Electrons at fillings 1/7, 2/7 and 4/9 of the lowest Landau level, with softened Coulomb repulsion

Spin-polarized electrons on the infinite plane are confined to the lowest Landau level, with ν particles per flux quantum. Lengths are in magnetic lengths ℓ, and energies in e²/ℓ. The Coulomb law is softened over a length 0.6. The pair potential is v(r) = 1/√(r² + 0.36), with transform v̂(k) = 2π exp(−0.6k)/k. We bound ε, the least interaction energy per particle less the uniform mean field, in this projected model.

Bounds are rounded outwards: lower ones and their terms down, and upper ones (the trial states' energies) up. Gaps and percentages come from the printed numbers.

The guiding centres Rⱼ have a structure factor s = ⟨|Σⱼ exp(ik·Rⱼ)|²⟩/N ≥ 0, averaged over angles and without the mean density's peak. Write x = k² and [f] = ∫s f exp(−x/2) dx. A particle has on average aₘ = 2ν − 2(−1)ᵐ + [Lₘ] ≥ 0 partners of relative angular momentum m, with Laguerre's Lₘ(x). The statistics make aₘ = 0 for even m. With U = v̂/(4π), ε = ε₀ + [U]/2, where ε₀ = −½∫U exp(−x/2) dx = −0.41152, rounded down. Since s ≥ 0, any W ≤ U has [W] ≤ [U]. A certificate is a W whose moment the constraints bound from below. Interval arithmetic proves each inequality for all x > 0.

Those are the pair constraints. For three-fermion operators O, ⟨O†O + OO†⟩ ≥ 0 gives matrix conditions on the same unknowns. T2 is for a pair with odd m and a hole with angular momentum j about it, up to some m + j. Its diagonal is aₘ/4 + [ψ] ≥ 1, where ψ = 2(i!/(i + l)!) xˡ Lᵢ⁽ˡ⁾(x)² exp(−x/2), i = min(m, j) and l = |m − j|. T1 is for three particles, up to some total angular momentum, and starts with 3a₁ + a₃ ≥ 16 − 16/(3ν).

ν = 1/7. Use T2 for m = 3 and j = 4, with ψ = (1/2)x(4 − 6x + 2x² − (1/6)x³)² exp(−x/2).
W = 0.283L₀ + 0.102L₁ + 0.035L₂ + 0.011L₃ + 0.004ψ = 0.431 − 0.205x + 0.068x²/2 − 0.011x³/6 + 0.004ψ ≤ U

x | 0.5 | 1 | 1.5 | 2 | 4 | 7 | 10.6 | 15
U | 0.4626 | 0.2744 | 0.1958 | 0.1513 | 0.0753 | 0.0386 | 0.0218 | 0.0126
W | 0.3385 | 0.2582 | 0.1954 | 0.1449 | 0.0396 | 0.0366 | 0.0126 | −0.5277

So [W] = 0.414 − 0.862ν + 0.102a₁ + 0.01a₃ + 0.004(a₃/4 + [ψ] − 1), and ε ≥ −0.41152 + 0.14542 = −0.26610.

ν = 2/7.
W = 0.2557L₀ + 0.0775L₁ + 0.0254L₂ + 0.008L₃ + 0.0019L₄ + 0.0003L₅ = 0.3688 − 0.1614x + 0.0638x²/2 − 0.0186x³/6 + 0.0034x⁴/24 − 0.0003x⁵/120 ≤ U

x | 0.5 | 1 | 2.2 | 4 | 7.8 | 10 | 15 | 20.1
U | 0.4626 | 0.2744 | 0.1384 | 0.0753 | 0.0335 | 0.0237 | 0.0126 | 0.0076
W | 0.2957 | 0.2363 | 0.1383 | 0.0689 | 0.0318 | 0.0115 | −0.0638 | −0.2399

So [W] = 0.3944 − 0.7376ν + 0.0775a₁ + 0.008a₃ + 0.0003a₅, and ε ≥ −0.41152 + 0.09182 = −0.31970.

ν = 4/9.
W = 0.2214L₀ + 0.0583L₁ + 0.0159L₂ + 0.0051L₃ = 0.3007 − 0.1054x + 0.0312x²/2 − 0.0051x³/6 ≤ U

x | 0.5 | 1 | 2 | 3 | 4 | 6 | 10 | 15
U | 0.4626 | 0.2744 | 0.1513 | 0.1021 | 0.0753 | 0.0469 | 0.0237 | 0.0126
W | 0.2518 | 0.2101 | 0.1455 | 0.1020 | 0.0743 | 0.0463 | −0.0433 | −0.6391

So [W] ≥ 0.10091 + 0.043a₁ + 0.0051(3a₁ + a₃ − 4), and ε ≥ −0.41152 + 0.05045 = −0.36107.

Upper bounds come from Hartree–Fock states. Uniform occupation gives νε₀, and each density wave adds its direct energy less its exchange.

State | ν = 1/7 | ν = 2/7 | ν = 4/9
uniform occupation | −0.0587 | −0.1175 | −0.1828
stripes | −0.2050 (period 5.9) | −0.2653 (period 4.6) | −0.3060 (period 4.2)
triangular Wigner crystal | −0.2396 | −0.2940 | −0.3197
triangular crystal of 2-particle bubbles | −0.1521 | −0.2536 | −0.3088

Optimized lower bounds follow, first from the pair constraints up to a given m, and last with one group of them left out.

Constraints | ν = 1/7 | ν = 2/7 | ν = 4/9 | Time
s ≥ 0 alone | −0.4116 | −0.4116 | −0.4116 | –
m ≤ 1 | −0.2994 | −0.3334 | −0.3647 | 0.03 s
m ≤ 3 | −0.2661 | −0.3203 | −0.3637 | 0.05 s
m ≤ 5 | −0.2544 | −0.3194 | −0.3623 | 0.06 s
m ≤ 7 | −0.2500 | −0.3190 | −0.3622 | 0.06 s
m ≤ 11 | −0.2482 | −0.3188 | −0.3619 | 0.09 s
m ≤ 15 | −0.2482 | −0.3186 | −0.3619 | 0.1 s
m ≤ 19 | −0.2481 | −0.3186 | −0.3619 | 0.1 s
pairs and T1 to 15 | −0.2481 | −0.3186 | −0.3572 | 0.2 s
pairs and T2 to 4 | −0.2481 | −0.3186 | −0.3615 | 0.1 s
pairs and T2 to 10 | −0.2481 | −0.3149 | −0.3491 | 0.3 s
pairs and T1 to 15 and T2 to 16 | −0.2480 | −0.3127 | −0.3480 | 0.9 s
m ≤ 19 without the statistics' zeros | −0.2482 | −0.3191 | −0.3629 | –
m ≤ 19 without aₘ ≥ 0 | −0.3420 | −0.3536 | −0.3665 | –

With gaps relative to the best trial state's gain over uniform occupation:
At ν = 1/7, −0.2480 ≤ ε ≤ −0.2396 (4.6%); T1 and T2 close 1.2% of the gap that pairs leave.
At ν = 2/7, −0.3127 ≤ ε ≤ −0.2940 (11%); T1 and T2 close 24% of the gap that pairs leave.
At ν = 4/9, −0.3480 ≤ ε ≤ −0.3197 (21%); T1 and T2 close 33% of the gap that pairs leave.

The first amplitudes at the relaxations' optima are uncertified, and 0 means under 0.0005.

m | 1 | 3 | 5 | 7
pseudopotential Vₘ | 0.417 | 0.272 | 0.216 | 0.184
ν = 1/7: aₘ with pair constraints | 0 | 0 | 0 | 0
with T1 and T2 | 0 | 0 | 0 | 0
in the best trial state | 0 | 0.01 | 0.10 | 0.39
ν = 2/7: aₘ with pair constraints | 0 | 0 | 2.73 | 3.58
with T1 and T2 | 0 | 0.58 | 2.43 | 1.18
in the best trial state | 0.13 | 0.90 | 1.81 | 1.74
ν = 4/9: aₘ with pair constraints | 0 | 3.39 | 3.17 | 0
with T1 and T2 | 0.35 | 3.07 | 1.90 | 1.01
in the best trial state | 0.83 | 2.31 | 2.05 | 1.29